A ring of 21 squares around 1/6 of a flux quantum

A B C D · ·
E ○ ○ F · ·
G ○ ○ H I J
K L M N O P
Q R S T U ·

A flux f = 1/6 threads the hole ○, and the lettered unit squares are field-free, with Neumann walls. Bound the lowest eigenvalue λ₁ of the continuum magnetic Laplacian.

Bounds, including those on the difference between two levels, are rounded outwards (lower ones down, upper ones up). Gaps and that difference come from the printed bounds.

For an upper bound, let ψ have constant modulus, and let its phase change only across the strips from the hole to the outside: B, C, E, F and G of length 1; LR and MS of length 2; HIJ of length 3. They add like resistors, to Σ1/length = 19/3, so λ₁ ≤ (π/3)²/(21×19/3) ≤ 0.00825.

From below, split ψ into its means on the squares and a remainder, which costs at least π². That gives 1/λ₁ ≤ 1/a + 1/π², where a is the lowest level of the squares' graph Laplacian, with the phase π/3 on KL and QR. Less 0.00489, that matrix has these Gaussian pivots:

square | neighbours | diagonal | pivot
A | B E | 1.99511 | 1.995
B | A C | 1.99511 | 1.494
C | B D | 1.99511 | 1.326
D | C F | 1.99511 | 1.241
E | A G | 1.99511 | 1.189
F | D H | 1.99511 | 1.154
G | E K | 1.99511 | 1.129
H | F I N | 2.99511 | 2.109
I | H J O | 2.99511 | 2.521
J | I P | 1.99511 | 1.598
K | G L Q | 2.99511 | 2.099
L | K M R | 2.99511 | 2.519
M | L N S | 2.99511 | 2.598
N | H M O T | 3.99511 | 3.016
O | I N P U | 3.99511 | 2.992
P | J O | 1.99511 | 0.802
Q | K R | 1.99511 | 1.408
R | L Q S | 2.99511 | 1.458
S | M R T | 2.99511 | 1.447
T | N S U | 2.99511 | 1.413
U | O T | 1.99511 | 2.2×10⁻⁵

All 21 are positive, so a > 0.00489 and λ₁ ≥ 0.00488. On Crouzeix–Raviart triangles of diameter h:

h | edges | Liu's bound | linear Ritz | gap/Ritz | time
1 | 141 | 0.00527 | 0.00628 | 16% | 10 ms
1/2 | 534 | 0.00552 | 0.00593 | 6.9% | 30 ms
1/4 | 2076 | 0.00563 | 0.00580 | 2.9% | 50 ms
1/8 | 8184 | 0.005682 | 0.005745 | 1.1% | 0.2 s

Given Liu's bound on a higher level, Lehmann–Goerisch with quartic elements encloses two.

f | graph bound | given | λ₁ | λ₂ | strips' bound
1/10 | 0.00177 | λ₃ ≥ 0.286 | 0.002081 to 0.002082 | 0.1795 to 0.1796 | π²/3325 ≤ 0.00297
1/6 | 0.00488 | λ₃ ≥ 0.305 | 0.005712 to 0.005713 | 0.1622 to 0.1623 | π²/1197 ≤ 0.00825
1/5 | 0.00696 | λ₃ ≥ 0.315 | 0.008151 to 0.008152 | 0.1530 to 0.1531 | 4π²/3325 ≤ 0.0119
3/10 | 0.0148 | λ₃ ≥ 0.344 | 0.01750 to 0.01751 | 0.1262 to 0.1263 | 9π²/3325 ≤ 0.0268
2/5 | 0.0237 | λ₃ ≥ 0.365 | 0.02800 to 0.02801 | 0.1045 to 0.1046 | 16π²/3325 ≤ 0.0475
9/20 | 0.0271 | λ₃ ≥ 0.372 | 0.03196 to 0.03197 | 0.09772 to 0.09773 | 81π²/13300 ≤ 0.0602
1/2 | 0.0284 | λ₃ ≥ 0.374 | 0.03350 to 0.03351 | 0.09522 to 0.09523 | π²/133 ≤ 0.0743

At f = 1/2 they avoid crossing by 0.0617 to 0.0618, and the lower quartic state has these probabilities, in percent and uncertified:

0.2 0.1 0.8 2.1   ·   ·
0.9   ○   ○ 3.7   ·   ·
2.5   ○   ○ 5.8 6.7 7.4
4.4 5.5 6.3 6.7 7.2 7.5
5.4 5.9 6.5 7.0 7.4   ·